A sum of squares for five Pauli strings on three qubits

Each site has a spin ½ with Pauli matrices X, Y, Z, and a string is a product of these. Enclose the lowest eigenvalue E₀ of
  (a) H = X₂ + Z₁Y₂ + Z₂Z₃ − 2Y₂Z₃ − 2Z₁Z₂Z₃
  (b) H = −2X₂ + 3Z₁Y₂ + 2Z₂Z₃ − 2Y₂Z₃ + 2Z₁Z₂Z₃
  (c) H = −X₂ + 2Z₁Y₂ + 3Z₂Z₃ + 2Y₂Z₃ − 2Z₁Z₂Z₃
  (d) H = X₂ − Z₁Y₂ − Z₂Z₃ − 2Y₂Z₃ − 3Z₁Z₂Z₃

Bounds are rounded outwards (lower ones down, upper ones up). Percentages come from the rounded numbers as printed.

(a) Giving each term its own lowest eigenvalue, E₀ ≥ −7. The aim is to write the energy as a constant plus squares A†A, whose means cannot be negative. In A†A, two strings with real coefficients leave a cross term only if they commute, and a relative factor i reverses that. Take
  A₁ = 2Z₁ + 9Y₂ − 4Z₃ − 2iZ₂ + 2iX₂Z₃ − 4iZ₁X₂Z₃
    A₁†A₁ = 125 + 36Z₁Y₂ − 16Z₁Z₃ − 72Y₂Z₃ + 36X₂ + 36Z₂Z₃ − 72Z₁Z₂Z₃ − 16Z₁
Let W = A₁†A₁, and compare it with the energy term by term:
operator | coefficient in W | in 36H
X₂ | 36 | 36
Z₁Y₂ | 36 | 36
Z₂Z₃ | 36 | 36
Y₂Z₃ | −72 | −72
Z₁Z₂Z₃ | −72 | −72
Z₁Z₃ | −16 | 0
Z₁ | −16 | 0
1 | 125 | 0
So 36H = W − 125 + 16Z₁Z₃ + 16Z₁. As ⟨W⟩ ≥ 0 and no string's mean exceeds 1 in size, E₀ ≥ (−125 − 16 − 16)/36 = −157/36 ≥ −4.3612.

For an upper bound, take the state (unnormalized, with Z = 1 on ↑):
  (1 + 3i)|↓↑↑⟩ − 7|↓↓↑⟩ on sites 1, 2 and 3, with ⟨X₂⟩ = −14/59, ⟨Z₁Y₂⟩ = −42/59, ⟨Y₂Z₃⟩ = 42/59, ⟨Z₂Z₃⟩ = −39/59, ⟨Z₁Z₂Z₃⟩ = 39/59
This gives ⟨H⟩ = −14/59 − 42/59 − 39/59 − 2·(42/59) − 2·(39/59) = −257/59 ≤ −4.3559.

Hence −4.3612 ≤ E₀ ≤ −4.3559, a gap of 0.12% of the trial energy's depth below the spectrum's mean (at 0). Numerically (uncertified) E₀ ≈ −4.35890, so the upper bound has 57% of the slack.

(b) Term by term, E₀ ≥ −11. Take
  A₁ = 2 + 6Z₁Z₂Z₃ + 2Z₁ + 2iZ₁X₂ − 3iX₂Z₃ − 2iZ₁Y₂Z₃
    A₁†A₁ = 61 + 24Z₁Z₂Z₃ + 8Z₁ + 24Z₂Z₃ − 24Y₂Z₃ + 36Z₁Y₂ − 24X₂ − 12Z₁Z₃
Let W = A₁†A₁:
operator | in W | in 12H
X₂ | −24 | −24
Z₁Y₂ | 36 | 36
Z₂Z₃ | 24 | 24
Y₂Z₃ | −24 | −24
Z₁Z₂Z₃ | 24 | 24
Z₁ | 8 | 0
Z₁Z₃ | −12 | 0
1 | 61 | 0
So 12H = W − 61 − 8Z₁ + 12Z₁Z₃. Thus E₀ ≥ (−61 − 8 − 12)/12 = −27/4 = −6.75.

For an upper bound, take the state:
  6|↑↑↓⟩ + (1 − 3i)|↑↓↓⟩ on sites 1, 2 and 3, with ⟨X₂⟩ = 6/23, ⟨Z₁Y₂⟩ = −18/23, ⟨Y₂Z₃⟩ = 18/23, ⟨Z₂Z₃⟩ = ⟨Z₁Z₂Z₃⟩ = −13/23
This gives ⟨H⟩ = −2·(6/23) + 3·(−18/23) + 2·(−13/23) − 2·(18/23) + 2·(−13/23) = −154/23 ≤ −6.6956.

Hence −6.75 ≤ E₀ ≤ −6.6956, a gap of 0.81% of the trial energy's depth below the spectrum's mean (at 0). Numerically E₀ ≈ −6.7082, so the lower bound has 77% of the slack.

(c) Term by term, E₀ ≥ −10. Take
  A₁ = 2 + 6Z₁Y₂ + iZ₁Z₂ − 2iX₂Z₃ + 3iZ₁X₂Z₃ + 2Z₁Z₃
    A₁†A₁ = 58 + 24Z₁Y₂ + 8Z₁Z₃ − 12X₂ − 24Z₁Z₂Z₃ + 36Z₂Z₃ + 24Y₂Z₃ − 12Z₁
Let W = A₁†A₁:
operator | in W | in 12H
X₂ | −12 | −12
Z₁Y₂ | 24 | 24
Z₂Z₃ | 36 | 36
Y₂Z₃ | 24 | 24
Z₁Z₂Z₃ | −24 | −24
Z₁Z₃ | 8 | 0
Z₁ | −12 | 0
1 | 58 | 0
So 12H = W − 58 − 8Z₁Z₃ + 12Z₁. Thus E₀ ≥ (−58 − 8 − 12)/12 = −13/2 = −6.5.

For an upper bound, take the state:
  6|↓↑↓⟩ + (1 + 2i)|↓↓↓⟩ on sites 1, 2 and 3, with ⟨X₂⟩ = 12/41, ⟨Z₁Y₂⟩ = ⟨Y₂Z₃⟩ = −24/41, ⟨Z₂Z₃⟩ = −31/41, ⟨Z₁Z₂Z₃⟩ = 31/41
This gives ⟨H⟩ = −12/41 + 2·(−24/41) + 3·(−31/41) + 2·(−24/41) − 2·(31/41) = −263/41 ≤ −6.4146.

Hence −6.5 ≤ E₀ ≤ −6.4146, a gap of 1.3% of the trial energy's depth below the spectrum's mean (at 0). Numerically E₀ ≈ −6.4807, so the upper bound has 77% of the slack.

(d) Term by term, E₀ ≥ −8. Take
  A₁ = 5Z₂ − Z₃ + iY₂ + iZ₁X₂ + 2iX₂Z₃ − 3Z₁Z₃
    A₁†A₁ = 41 − 10Z₂Z₃ + 10X₂ − 10Z₁Y₂ − 20Y₂Z₃ − 30Z₁Z₂Z₃ + 6Z₁ + 4Z₁Z₃
Let W = A₁†A₁:
operator | in W | in 10H
X₂ | 10 | 10
Z₁Y₂ | −10 | −10
Z₂Z₃ | −10 | −10
Y₂Z₃ | −20 | −20
Z₁Z₂Z₃ | −30 | −30
Z₁ | 6 | 0
Z₁Z₃ | 4 | 0
1 | 41 | 0
So 10H = W − 41 − 6Z₁ − 4Z₁Z₃. Thus E₀ ≥ (−41 − 6 − 4)/10 = −51/10 = −5.1.

For an upper bound, take the state:
  6|↑↑↑⟩ + (−1 + 2i)|↑↓↑⟩ on sites 1, 2 and 3, with ⟨X₂⟩ = −12/41, ⟨Z₁Y₂⟩ = ⟨Y₂Z₃⟩ = 24/41, ⟨Z₂Z₃⟩ = ⟨Z₁Z₂Z₃⟩ = 31/41
This gives ⟨H⟩ = −12/41 − 24/41 − 31/41 − 2·(24/41) − 3·(31/41) = −208/41 ≤ −5.0731.

Hence −5.1 ≤ E₀ ≤ −5.0731, a gap of 0.53% of the trial energy's depth below the spectrum's mean (at 0). Numerically E₀ ≈ −5.0990, so the upper bound has 96% of the slack.